Five impenetrable particles of unequal masses

Point particles of masses 1, 1, 1, 4 and 4 keep that order in a hard box of length 1. H = −Σ(1/mᵢ)∂ᵢ², and ψ vanishes at every contact, so this is a billiard in a 5-simplex. Bound its ground energy E, in units of π².

Bounds are rounded outwards (lower ones down, upper ones up). Percentages come from the printed bounds.

Equal masses m are free fermions with E = 55/m, and adding mass lowers E, so 55/4 ≤ E ≤ 55.

Let s₀, …, s₅ be the gaps. Their product φ is positive, and its local energy Hφ/φ, whose minimum is a lower bound (Barta), is 2/(s₀s₁) + 2/(s₁s₂) + 2/(s₂s₃) + 1/(2s₃s₄) + 1/(2s₄s₅). Apply AM–GM with the weights (8, 5, 7, 3, 5)/28. The resulting monomial is least at s = (8, 13, 12, 10, 8, 5)/56, so π²E ≥ 8×28³/(5¹⁰·7⁷·8²⁴·10¹⁰·12¹⁵·13¹³·20⁵)^(1/28), or E ≥ 21.40.

Dropping the kinetic energy of every (k + 1)-th particle turns it into a wall that may stand anywhere. A block between walls costs e/length², and by Hölder the blocks together cost at least (Σ∛e)³. Unequal blocks are triangles and tetrahedra, certified by finite elements. Their e and all cube roots are rounded down.

k | frozen particles | blocks' masses and e | cost
1 | 1, 3, 5 | (1) 1; (4) 1/4 | (1 + 0.629)³ ≥ 4.322
1 | 2, 4 | (1) 1; (1) 1; (4) 1/4 | (1 + 1 + 0.629)³ ≥ 18.17
2 | 1, 4 | (1, 1) 5; (4) 1/4 | (1.709 + 0.629)³ ≥ 12.78
2 | 2, 5 | (1) 1; (1, 4) 2.812 | (1 + 1.411)³ ≥ 14.01
2 | 3 | (1, 1) 5; (4, 4) 5/4 | (1.709 + 1.077)³ ≥ 21.62
3 | 1, 5 | (1, 1, 4) 9.474 | (2.115)³ ≥ 9.460
3 | 2 | (1) 1; (1, 4, 4) 6.327 | (1 + 1.849)³ ≥ 23.12
3 | 3 | (1, 1) 5; (4, 4) 5/4 | (1.709 + 1.077)³ ≥ 21.62
3 | 4 | (1, 1, 1) 14; (4) 1/4 | (2.410 + 0.629)³ ≥ 28.06

Each particle moves in k of its k + 1 rows, so E ≥ 4.322 + 18.17 ≥ 22.49, E ≥ (12.78 + 14.01 + 21.62)/2 ≥ 24.20 and E ≥ (9.460 + 23.12 + 21.62 + 28.06)/3 ≥ 27.42. From above, try Πsᵃ, with a power a for each gap.

gap | adjacent Σ1/m | a | Σ(1/m)/(2a − 1) | mean s
s₀ | 1 | 3/2 | 1/2 | 4/23.5 = 0.170
s₁ | 1 + 1 = 2 | 7/4 | 4/5 | 4.5/23.5 = 0.191
s₂ | 1 + 1 = 2 | 7/4 | 4/5 | 4.5/23.5 = 0.191
s₃ | 1 + 1/4 = 5/4 | 3/2 | 5/8 | 4/23.5 = 0.170
s₄ | 1/4 + 1/4 = 1/2 | 5/4 | 1/3 | 3.5/23.5 = 0.149
s₅ | 1/4 | 1 | 1/4 | 3/23.5 = 0.128

With Σ(2a + 1) = 23.5 and the fourth column's sum, Dirichlet's integral gives π²E ≤ 22.5×21.5×(397/120)/4. A polynomial factor improves on it:

degree | terms | E ≤ | excess over 28.06 | time
0 | 1 | 40.54 | 44% | 8 ms
1 | 6 | 39.03 | 39% | 6 ms
2 | 21 | 37.12 | 32% | 7 ms
3 | 56 | 35.94 | 28% | 10 ms

So 28.06 ≤ E ≤ 35.94, where the lower bound is the cost of freezing particle 4, since each row is a bound by itself. The last trial state has the mean gaps (0.165, 0.208, 0.208, 0.178, 0.133, 0.108).